Ground state of 20 particles with the Yukawa repulsion exp(−2r)/r on a prolate spheroid

20 identical classical particles lie on the spheroid ρ² + (z/2)² = 1 (ρ is the distance from the z axis). Each of the 190 pairs adds v = exp(−2r)/r, with r the straight-line distance. Enclose the lowest energy E₀ over all configurations.

Bounds are rounded outwards (lower ones down, upper ones up). Gaps come from the printed bounds.

The tangent in r² at r = 2.9 gives v ≥ 0.0045935 − 0.00042207r² (rounded outwards). All points lie in a ball of squared radius 4, so Σ_pairs r² ≤ 1600, and E₀ ≥ 0.19. A regular 20-gon at ρ = 1 has the distances 0.313, 0.618, 0.908, 1.176, 1.414, 1.618, 1.782, 1.902, 1.975, 2. Unrounded, they give v = 1.71, 0.470, 0.179, 0.0810, 0.0418, 0.0243, 0.0159, 0.0117, 0.00974, 0.00916, so E₀ ≤ 51.0.

The best of 600 numerical descents (point group C2h), with its particles grouped by place on the meridian, and with distances and energies from the unrounded positions:
particles | ρ | z | azimuths φ (°) | nearest r | Σv within
1 | 0.074 | 1.995 | 180 | 0.962 | 0
4 | 0.7 to 0.81 | 1.19 to 1.42 | 0 96 180 264 | 0.96 to 1.04 | 0.5272
4 | 0.95 to 0.98 | 0.4 to 0.61 | 43 115 245 317 | 1.04 | 0.2712
1 | 0.997 | 0.163 | 180 | 1.041 | 0
1 | 0.997 | −0.163 | 0 | 1.041 | 0
4 | 0.95 to 0.98 | −0.61 to −0.4 | 65 137 223 295 | 1.04 | 0.2712
4 | 0.7 to 0.81 | −1.42 to −1.19 | 0 84 180 276 | 0.96 to 1.04 | 0.5272
1 | 0.074 | −1.995 | 0 | 0.962 | 0
Pairs between rows add 5.5727. The total, verified and rounded up, gives E₀ ≤ 7.170.

Let K(x, x′) = Σ_m K_m(s, s′) cos m(φ − φ′), s being the place on the meridian. If each K_m is a positive semidefinite form in a few functions of s, then Σ_ij K, with i = j included, is a sum of squares. Subtracting it and sharing the one-body terms among the pairs gives E₀ ≥ 190 min [v − 2K(x, x′) + W(x) + W(x′)] with W = −K(x, x)/19. With functions adapted to the trial configuration above, a semidefinite program picks K at sampled positions, and the minimum is then bounded rigorously on small cells that cover all positions. Its dual, the relaxed optimum, is a pair distribution that no configuration need have. The table gives its (uncertified) particle count and mean z in zones cut midway between the rows above, omitting zones with under 0.01 and merging neighbours whose means nearly coincide. Gaps are relative to 20a|v′(a)| = 7.40, with a = 1.04 the median nearest distance.
functions for m = 0, 1, … | relaxed optimum | lower bound | gap | seconds
5 3 1 | 1.2 at 1.94, 1.58 at 1.55, 6.85 at 0.69, 0.42 at 0.17, 0.22 at −0.15, 6.88 at −0.68, 1.65 at −1.53, 1.2 at −1.94 | 4.57 | 35% | 5.6
7 4 3 1 | 1.43 at 1.9, 3.11 at 1.18, 3.74 at 0.75, 1.99 at 0.11, 1.43 at −0.14, 3.92 at −0.76, 2.73 at −1.14, 1.65 at −1.89 | 5.86 | 18% | 5.8
9 7 6 4 2 | 1 at 1.98, 4.24 at 1.28, 3.49 at 0.51, 1.25 at 0.12, 1.34 at −0.13, 3.44 at −0.51, 4.22 at −1.28, 1.02 at −1.98 | 7.029 | 1.9% | 6.9
13 10 9 8 6 4 2 1 | 0.98 at 1.99, 3.93 at 1.34, 4.16 at 0.51, 1.01 at 0.16, 0.64 at −0.16, 4.37 at −0.5, 3.94 at −1.34, 0.97 at −1.99 | 7.105 | 0.88% | 13
13 12 12 11 10 8 7 5 3 1 | 0.97 at 1.98, 3.99 at 1.33, 4.29 at 0.5, 1.49 at ≈0, 4.3 at −0.5, 3.99 at −1.33, 0.97 at −1.98 | 7.120 | 0.68% | 16

Of the best kernel's gap of 0.050 (with shares from unrounded values), 21% is the trial's Σ_ij K, led by m = 2 (5%), m = 0 (4%) and m = 5 (4%). Passing from sampled positions to whole cells loses 36%, and the rest is pairs above the minimum.

The number n of particles with |z| < 2 cos(5π/32) ≈ 1.764 is 18 in the trial and 18.06 in the best kernel's relaxed optimum. Once n is fixed, pairs with two, one or no particles there can have separate minima. For n = 18 a new kernel gives 153 × 0.037473 + 36 × 0.037509 + 1 × 0.037504 ≥ 7.121. One more kernel is made for n = 0 to 17 together and one for n = 19 to 20 together (57 s in all), and each n takes the best bound from any kernel, the earlier ones included:
n | E, at least
0 to 12 | 7.172
13 | 7.163
14 | 7.155
15 | 7.145
16 | 7.135
17 | 7.125
18 | 7.121
19 | 7.130
20 | 7.138
Bounds above 7.170 rule out all but n = 13 to 20 for a ground state. In all, 7.121 ≤ E₀ ≤ 7.170, a gap of 0.66% against the tangent's 94%.